Testing the largest local energy for a well between two plateaus

(a) A particle on the line has H = −d²/dx² + V with V = 4 tanh³x + 20 tanh²x − (1/2) tanh x (ħ²/2m = 1). E₀ is its lowest energy. Put t = tanh x ∈ (−1, 1), so that t′ = 1 − t² and V = 4t³ + 20t² − t/2, which tends to 33/2 on the left and 47/2 on the right. Let φ > 0 have −φ′/φ = W, where W = 4t. Prove or refute the claim E₀ ≤ sup Hφ/φ.
(b) A particle on the line has H = −d²/dx² + V with V = 4 tanh³x + 20 tanh²x − 2 tanh x (ħ²/2m = 1). Put t = tanh x ∈ (−1, 1), so that t′ = 1 − t² and V = 4t³ + 20t² − 2t, which tends to 18 on the left and 22 on the right. The rest is as in (a).
(c) A particle on the line has H = −d²/dx² + V with V = 4 tanh³x + 20 tanh²x − 9 tanh x (ħ²/2m = 1). Put t = tanh x ∈ (−1, 1), so that t′ = 1 − t² and V = 4t³ + 20t² − 9t, which tends to 25 on the left and 15 on the right. Let φ > 0 have −φ′/φ = W, where W = 4t − 1. The rest is as in (a).

Bounds are rounded outwards (lower ones down, upper ones up). Gaps and percentages come from the rounded numbers as printed.

(a) The local energy is U = Hφ/φ = V + W′ − W². Here
  W′ = 4 − 4t² and W² = 16t²
  U = 4t³ − t/2 + 4
  15/2 − U = −4t³ + t/2 + 7/2 = (1 − t)[4(t + 1/2)² + 5/2] ≥ 0
so sup U ≤ 15/2 = 7.5. As W runs from −4 to 4, φ decays and its energy is an average of U, and the claim is true.

The other half of Barta's inequality, E₀ ≥ inf U, holds for any other W too, and needs no decay. With W = bt² + at, U = −b²t⁴ + (−2ab − 2b + 4)t³ + (−a² − a + 20)t² + (2b − 1/2)t + a, and inf U is largest near a = 3.93 and b = 0.383. For W = 2t²/5 + 98t/25,
  W′ = −4t³/5 − 98t²/25 + 4t/5 + 98/25 and W² = 4t⁴/25 + 392t³/125 + 9604t²/625
  U = −4t⁴/25 + 8t³/125 + 446t²/625 + 3t/10 + 98/25
  U − 97/25 = (t + 1/4)²[(t + 1)(38/125 − 4t/25) + 1703/5500] + (261/6875)(t − 5/24)² ≥ 0
so E₀ ≥ 97/25 = 3.88.

Upper bound. Take ψ = χ = sech⁴x, so that ψ′/χ = −4t. Averaging over the normalized χ², (n + 8)⟨tⁿ⁺¹⟩ = n⟨tⁿ⁻¹⟩, so ⟨t⟩ = 0, ⟨t²⟩ = 1/9 and ⟨t³⟩ = 0. Then
  kinetic = ⟨16t²⟩ = 16/9
  potential = ⟨4t³ + 20t² − t/2⟩ = 20/9
and E₀ ≤ 16/9 + 20/9 = 4.

So 3.880 ≤ E₀ ≤ 4.000, a gap of 3.0% of the zero-point energy (3.99). Numerically (uncertified) E₀ ≈ 3.9903. On the same scale the lower bound misses it by 2.8%, and the upper bounds 7.500 and 4.000 by 88% and 0.24%.

(b) Here
  W′ = 4 − 4t² and W² = 16t²
  U = 4t³ − 2t + 4
  6 − U = −4t³ + 2t + 2 = (1 − t)[4(t + 1/2)² + 1] ≥ 0
so sup U ≤ 6. As W runs from −4 to 4, φ decays and its energy is an average of U, and the claim is true.

With W = at, U = 4t³ + (−a² − a + 20)t² − 2t + a, and inf U is largest near a = 3.81. For W = 11t/3,
  W′ = 11/3 − 11t²/3 and W² = 121t²/9
  U = 4t³ + 26t²/9 − 2t + 11/3
  U − 325/96 = 4t³ + 26t²/9 − 2t + 9/32 = (t − 1/4)²(4t + 9/2) + 7t²/18 ≥ 0
so E₀ ≥ 325/96 > 3.38.

Upper bound. Take ψ = χ = sech⁴x, so that ψ′/χ = −4t. Averaging over the normalized χ², (n + 8)⟨tⁿ⁺¹⟩ = n⟨tⁿ⁻¹⟩, so ⟨t⟩ = 0, ⟨t²⟩ = 1/9 and ⟨t³⟩ = 0. Then
  kinetic = ⟨16t²⟩ = 16/9
  potential = ⟨4t³ + 20t² − 2t⟩ = 20/9
and E₀ ≤ 16/9 + 20/9 = 4.

So 3.38 ≤ E₀ ≤ 4.00, a gap of 15% of the zero-point energy (4.04). Numerically (uncertified) E₀ ≈ 3.986. On the same scale the lower bound misses it by 15%, and the upper bounds 6.00 and 4.00 by 50% and 0.35%.

(c) Here
  W′ = 4 − 4t² and W² = 16t² − 8t + 1
  U = 4t³ − t + 3
  6 − U = −4t³ + t + 3 = (1 − t)[4(t + 1/2)² + 2] ≥ 0
so sup U ≤ 6. As W runs from −5 to 3, φ decays and its energy is an average of U, and the claim is true.

With W = bt + a, U = 4t³ + (−b² − b + 20)t² − (2ab + 9)t + b − a², and inf U is largest near a = −0.892 and b = 3.84. For W = 23t/6 − 5/6,
  W′ = 23/6 − 23t²/6 and W² = 529t²/36 − 115t/18 + 25/36
  U = 4t³ + 53t²/36 − 47t/18 + 113/36
  U − 5/2 = 4t³ + 53t²/36 − 47t/18 + 23/36 = (t − 3/8)²(4t + 3127/716) + (169/1611)(t + 101/208)² ≥ 0
so E₀ ≥ 5/2 = 2.5.

Upper bound. Take ψ = χ = e^x·sech⁴x, so that ψ′/χ = 1 − 4t. Averaging over the normalized χ², (n + 8)⟨tⁿ⁺¹⟩ = n⟨tⁿ⁻¹⟩ + 2⟨tⁿ⟩, so ⟨t⟩ = 1/4, ⟨t²⟩ = 1/6 and ⟨t³⟩ = 1/12. Then
  kinetic = ⟨16t² − 8t + 1⟩ = 8/3 − 2 + 1 = 5/3
  potential = ⟨4t³ + 20t² − 9t⟩ = 1/3 + 10/3 − 9/4 = 17/12
and E₀ ≤ 5/3 + 17/12 = 37/12 < 3.084.

So 2.500 ≤ E₀ ≤ 3.084, a gap of 14% of the zero-point energy (4.04). Numerically (uncertified) E₀ ≈ 3.0691. On the same scale the lower bound misses it by 14%, and the upper bounds 6.000 and 3.084 by 73% and 0.37%.